Anticommutation bounds for the XY model on a doubly bridged pair of tetrahedra

With Pauli matrices X, Y, Z on 8 sites, H is the sum of
3XᵢXⱼ − YᵢYⱼ on i–j = 1–2, 1–3, 1–4, 2–3, 2–4, 3–4, 3–6, 4–5, 5–6, 5–7, 5–8, 6–7, 6–8, 7–8
Bound its lowest eigenvalue E₀.

Bounds, including those on the stars' eigenvalues, are rounded outwards (lower ones down, upper ones up). Percentages come from the printed bounds.

The 28 terms alone give E₀ ≥ −14×3 − 14×1 = −56. If strings P anticommute in pairs, (Σ cP)² = Σ c². Split H into such groups, and add up their minima:
  3X₁X₂ − Y₂Y₃ ≥ −√10
  −Y₁Y₂ + 3X₂X₃ ≥ −√10
  3X₁X₃ − Y₁Y₄ ≥ −√10
  −Y₁Y₃ + 3X₃X₆ ≥ −√10
  3X₁X₄ − Y₂Y₄ ≥ −√10
  3X₂X₄ − Y₃Y₄ ≥ −√10
  3X₃X₄ − Y₄Y₅ ≥ −√10
  −Y₃Y₆ + 3X₅X₆ ≥ −√10
  3X₄X₅ − Y₅Y₇ ≥ −√10
  −Y₅Y₆ + 3X₅X₇ ≥ −√10
  3X₅X₈ − Y₇Y₈ ≥ −√10
  −Y₅Y₈ + 3X₆X₈ ≥ −√10
  3X₆X₇ − Y₆Y₈ ≥ −√10
  −Y₆Y₇ + 3X₇X₈ ≥ −√10
So E₀ ≥ −14×√10 ≥ −44.272.

Or split H into stars, each with half of each of one site's bonds. Their lowest eigenvalues are at least −4.646 for {1,2,7,8} and −6.114 for {3,4,5,6}, so E₀ ≥ −43.04.

From above, take a stabilizer state with Y₁Y₂ = Y₇Y₈ = +1 and X₁X₂ = X₃X₄ = X₃X₆ = X₄X₅ = X₇X₈ = −1. Then X₅X₆ = X₃X₄·X₃X₆·X₄X₅ = −1. The other 20 terms average 0, as each anticommutes with one of these (X₁X₃ with Y₁Y₂, Y₁Y₃ with X₁X₂, X₁X₄ with Y₁Y₂, Y₁Y₄ with X₁X₂, X₂X₃ with Y₁Y₂, Y₂Y₃ with X₁X₂, X₂X₄ with Y₁Y₂, Y₂Y₄ with X₁X₂, …). So E₀ ≤ −6×3 − 2×1 = −20.

Diagonalization certifies −23.20970 ≤ E₀ ≤ −23.20969. Relative to that upper bound, the groups are 91% off, the stars 85% and the stabilizer state 14%. A moment bound minimizes ⟨H⟩ requiring only ⟨O†O⟩ ≥ 0, for O in the span of 1 and:
  the 24 single Paulis (21 moments after symmetry): E₀ ≥ −32.001, 38% off
  the 28 terms, knowing only which anticommute (Lovász): E₀ ≥ −44.272, 91% off
  the terms, with their true products (54 moments): E₀ ≥ −24.883, 7.2% off
  + all strings on a site or bond (168 moments, 0.1 s): E₀ ≥ −23.503, 1.3% off
  + products of touching terms (256 moments, 0.9 s): E₀ ≥ −23.20970, <0.001% off
  + products of any two terms (486 moments, 11 s): E₀ ≥ −23.20970, <0.001% off

Uncertified means of each type of term:
term | Lovász | last relaxation | a ground state
XX | −0.949 | −0.353 | −0.353
YY | 0.316 | 0.598 | 0.598